Rydberg blockade on a 10-site patch of the maple-leaf lattice, at detuning Δ = 0

10 atoms sit on a triangular grid of spacing 1 (dots are empty):
   1   2   .
 .   3   4   5
   6   7   8
 9  10   .   .
A radius of 1.3 blockades 17 pairs: 1–2, 1–3, 2–3, 2–4, 3–4, 3–6, 3–7, 4–5, 4–7, 4–8, 5–8, 6–7, 6–9, 6–10, 7–8, 7–10, 9–10. No such pair may be doubly excited. In units of half the Rabi frequency, H = −Σ σˣᵢ − Δk on the allowed configurations, where k counts excited atoms and Δ = 0. Bound the lowest energy E₀.

Bounds, including those on Hψ/ψ, ⟨k⟩ and the cliques' levels, are rounded outwards (lower ones down, upper ones up). Widths come from the printed bounds.

Keeping the blockade only inside the cliques {1,2,3}, {4,5,8}, {6,9,10}, {7} enlarges the space, which can only lower the energy. Each clique is then a superatom whose drive grows as √size, with lowest level −√3 > −1.733 and −√1 = −1, so E₀ ≥ −3×1.733 − 1 = −6.199.

Off-diagonal elements are ≤ 0, so E₀ ≥ min Hψ/ψ for any ψ > 0 (Barta). The N(k) configurations with k excitations leave at most F(k) atoms free to be excited. Take ψ = 0.63ᵏ. Then Hψ/ψ (last column) is lowest for an excited set that leaves the most free:
k | N | such a set | its free atoms | F | −k/0.63 − 0.63F ≥
0 | 1 | {} | {1…10} | 10 | −6.3
1 | 10 | {1} | {4…10} | 7 | −6
2 | 28 | {1,5} | {6,7,9,10} | 4 | −5.7
3 | 24 | {5,7,9} | {1,2} | 2 | −6.03
4 | 2 | {1,5,7,9} | {} | 0 | −6.35
So this ψ gives E₀ ≥ −6.35. From above, ψ = 0.55ᵏ weights the rows by N×0.3025ᵏ ≈ 1, 3.03, 2.56, 0.664, 0.0167. The unrounded weights give ⟨k⟩ ≥ 1.404, so E₀ ≤ −(2/0.55)⟨k⟩ ≤ −5.10.

Now let ψ be any function of k. Barta gives E₀ ≥ −5.93 if every ratio r(k) = ψ(k+1)/ψ(k) has F(k)r(k) ≤ 5.93 − k/r(k−1). Rounding each down:
  r(0) = 5.93/10 → 0.593
  r(1) = (5.93 − 1/0.593)/7 → 0.606
  r(2) = (5.93 − 2/0.606)/4 → 0.657
  r(3) = (5.93 − 3/0.657)/2 → 0.681
and finally 5.93 − 4/0.681 ≈ 0.056 ≥ 0. This is a tridiagonal eigenproblem with squared off-diagonals (k+1)F(k) = 10, 14, 12, 8. Rayleigh's upper bound replaces F(k) by its mean (k+1)N(k+1)/N(k), giving 10, 2²×28/10 ≈ 11.2, 3²×24/28 ≈ 7.71, 4²×2/24 ≈ 1.33.

Or each excited atom brings its own factor:
atoms | neighbours | factor | true occupation ≈
1 | 1: {2,3} | 0.61 | 0.24
5 | 5: {4,8} | 0.71 | 0.28
9 | 9: {6,10} | 0.71 | 0.26
2 | 2: {1,3,4} | 0.61 | 0.17
8 | 8: {4,5,7} | 0.51 | 0.13
10 | 10: {6,7,9} | 0.51 | 0.12
6 | 6: {3,7,9,10} | 0.48 | 0.09
3 | 3: {1,2,4,6,7} | 0.51 | 0.07
4 | 4: {2,3,5,7,8} | 0.48 | 0.05
7 | 7: {3,4,6,8,10} | 0.71 | 0.14
Of the 65 configurations, none is worse than the first of these three:
  {3,8,10} excited, none free: −3/0.51 ≥ −5.883
  {2,5,7,9} excited, none free: −1/0.61 − 3/0.71 ≥ −5.865
  {1,5,7,9} excited, none free: −1/0.61 − 3/0.71 ≥ −5.865
So E₀ ≥ −5.883, against −6.35 with one factor.

Barta's and Rayleigh's bounds, each optimized separately, with parameters counted after symmetry and widths relative to the 5.224 that driving provably gains:
  ψ(k), from the two tridiagonal eigenvalues (4 parameters): [−5.9258, −5.1214], 15%
  a factor per excited atom (10 parameters): [−5.8480, −5.2070], 12%
  × a function of k (13 parameters): [−5.5105, −5.2115], 5.7%
  × a factor per free atom (20 parameters): [−5.2787, −5.2235], 1.1%
  × pair factors at distance 2 in the blockade graph (33 parameters): [−5.2566, −5.2236], 0.63%
  eigenvector (all 65 configurations): [−5.2241, −5.2240]

Elsewhere ψ(k) gives [−2.16, −2.05] at Δ = −4, [−10.98, −9.27] at Δ = 2 and [−80.40, −80.06] at Δ = 20. For large Δ the ends approach −4Δ − 8/Δ and −4Δ − 1.33/Δ.